Weighted Anderson clusters for a spin-½ Heisenberg strip with four sites, one triangle, one square and one pendant spin per cell

Each cell n ∈ ℤ has spins aₙ, bₙ, cₙ and dₙ of length ½ (ħ = 1), and

H = Σₙ [aₙ·bₙ + aₙ·cₙ + cₙ·aₙ₊₁ + 0.75 (aₙ·aₙ₊₁ + cₙ·dₙ + dₙ·cₙ₊₁)].

Bound the ground-state energy per cell, e, by sharing each coupling among its copies in a finite cluster, equally and then optimally.

Gaps come from the printed, rounded bounds.

If the translates of K add up to H, then e is at least K's lowest level. All bounds are verified and rounded outwards. On the consecutive sites d₁, a₂, b₂, c₂, d₂, a₃ (written d₁…a₃), equal shares give

K = a₂·b₂ + a₂·c₂ + c₂·a₃ + (3/4) (a₂·a₃ + c₂·d₂ + d₁·c₂).

The sectors of K begin at −1.578 for total spin 0 (5 multiplets), −1.8662 for 1 (9), −0.966 for 2 (5) and 1.3125 for 3 (1). So e ≥ −1.867.

On c₁…a₃, equal shares give

K = a₂·b₂ + a₂·c₂ + (1/2) (c₁·a₂ + c₂·a₃) + (3/4) (a₂·a₃ + d₁·c₂) + (3/8) (c₁·d₁ + c₂·d₂).

The sectors of K begin at −1.8213 for total spin ½ (14 multiplets), −1.698 for 3/2 (14), −0.865 for 5/2 (6) and 1.3125 for 7/2 (1). So e ≥ −1.822.

The lowest multiplet has ⟨c₁·a₂⟩ = −0.25 and ⟨c₂·a₃⟩ = −0.01; ⟨c₁·d₁⟩ = −0.492 and ⟨c₂·d₂⟩ = −0.446. To first order, moving part of a positive coupling to a copy with a higher mean raises the level. Optimizing and rounding gives

K = a₂·b₂ + a₂·c₂ + 0.32 c₁·a₂ + 0.68 c₂·a₃ + 0.75 a₂·a₃ + 0.02 c₁·d₁ + 0.73 c₂·d₂ + 0.75 d₁·c₂.

The sectors of K begin at −1.786 for total spin ½, −1.782 for 3/2, −0.900 for 5/2 and 1.3125 for 7/2. So e ≥ −1.786.

Matrix-product states of bond dimension χ give e ≤ −1.520 (χ = 2), −1.644 (χ = 4), −1.673 (χ = 8), −1.682 (χ = 16) and −1.684 (χ = 32 to 48). For 12 of the 28 clusters tried, picked by their results, the table has the lower bound with equal shares, that level's total spin, and the bound with optimized shares. A gap is the distance to −1.684 as a fraction of |e| ≈ 1.684.

cluster | spins | states | equal shares | total spin | gap | optimized | gap | time
d₁…a₃ | 6 | 64 | −1.867 | 1 | 11% | −1.867 | 11% | 0.02 s
c₁…a₃ | 7 | 128 | −1.822 | ½ | 8.2% | −1.786 | 6.1% | 0.04 s
b₁…a₃ | 8 | 256 | −1.822 | degenerate | 8.2% | −1.786 | 6.1% | 0.04 s
c₁…c₃ | 9 | 512 | −1.840 | ½ | 9.3% | −1.760 | 4.5% | 0.06 s
d₁…a₄ | 10 | 1024 | −1.779 | 1 | 5.6% | −1.726 | 2.5% | 0.2 s
a₁…c₃ | 11 | 2048 | −1.829 | ½ | 8.6% | −1.735 | 3.0% | 0.2 s
b₁…d₃ | 11 | 2048 | −1.823 | ½ | 8.3% | −1.760 | 4.5% | 0.2 s
c₁…a₄ | 11 | 2048 | −1.773 | ½ | 5.3% | −1.724 | 2.4% | 0.3 s
d₁…b₄ | 11 | 2048 | −1.760 | ½ | 4.5% | −1.723 | 2.3% | 0.2 s
c₁…b₄ | 12 | 4096 | −1.803 | 0 | 7.1% | −1.723 | 2.3% | 0.8 s
c₁…c₄ | 13 | 8192 | −1.790 | ½ | 6.3% | −1.714 | 1.8% | 0.6 s
d₁…a₅ | 14 | 16384 | −1.751 | 1 | 4.0% | −1.706 | 1.3% | 2 s

So −1.706 ≤ e ≤ −1.684. The lower bound comes from the row d₁…a₅, by a separate certificate that is not printed. Optimized, d₁…a₄ already beats the −1.751 of 14 spins with equal shares. The cluster b₁…d₃, which cuts a₁·b₁, a₁·c₁, a₁·a₂, d₀·c₁ on the left and c₃·a₄, a₃·a₄, d₃·c₄ on the right, leaves an optimized gap of 0.076, which is 1.9 times the 0.039 of d₁…b₄, which cuts c₁·a₂, a₁·a₂, c₁·d₁ on the left and a₄·c₄, a₄·a₅, d₃·c₄ on the right. On d₁…b₄ optimizing gains 0.037. With the rest kept equal, reweighting aₙ·bₙ, aₙ·cₙ and cₙ·aₙ₊₁ alone recovers 77% of the unrounded gain; aₙ·aₙ₊₁, cₙ·dₙ and dₙ·cₙ₊₁ alone, 21% (separate gains need not add up).

On d₁…a₅, the rounded shares below, listed from left to right, prove e ≥ −1.707. This cluster's −1.706 in the table above uses the shares before rounding. At the optimum, some state of the lowest level gives all copies of a term one mean. The means are uncertified.

term | copies' means at equal shares | new shares | common mean at the optimum | trial state
aₙ·bₙ | −0.70, −0.62, −0.66 | 0.01, 0.5, 0.49 | −0.631 | −0.629
aₙ·cₙ | −0.17, −0.22, −0.14 | 0.16, 0.51, 0.33 | −0.218 | −0.220
cₙ·aₙ₊₁ | −0.22, −0.19, −0.43 | 0.34, 0.52, 0.14 | −0.221 | −0.220
aₙ·aₙ₊₁ | −0.05, −0.04, −0.02 | 0.2, 0.36, 0.19 | −0.023 | −0.020
cₙ·dₙ | −0.34, −0.41, −0.42 | 0.25, 0.37, 0.13 | −0.410 | −0.397
dₙ·cₙ₊₁ | −0.52, −0.42, −0.31 | 0.14, 0.38, 0.23 | −0.416 | −0.403

Periodic rings have the uncertified energies per cell −1.7125 for 3 cells (below [−1.706, −1.684]) and −1.7008 for 4 (inside).

With coupling J on aₙ·aₙ₊₁, cₙ·dₙ and dₙ·cₙ₊₁, the cluster c₁…a₃ has these rounded best shares. The upper bounds use χ ≤ 16.

J | equal-share bound | shares of cₙ·aₙ₊₁ | cₙ·dₙ | e ≥ | e ≤
0.375 | −1.494 | 0.6, 0.4 | 0, 0.375 | −1.457 | −1.405
1.125 | −2.316 | 0.2, 0.8 | 0.05, 1.075 | −2.252 | −2.016
1.5 | −2.877 | 0.1, 0.9 | 0.05, 1.45 | −2.813 | −2.402
2.25 | −4.093 | 0.1, 0.9 | 0.1, 2.15 | −4.047 | −3.269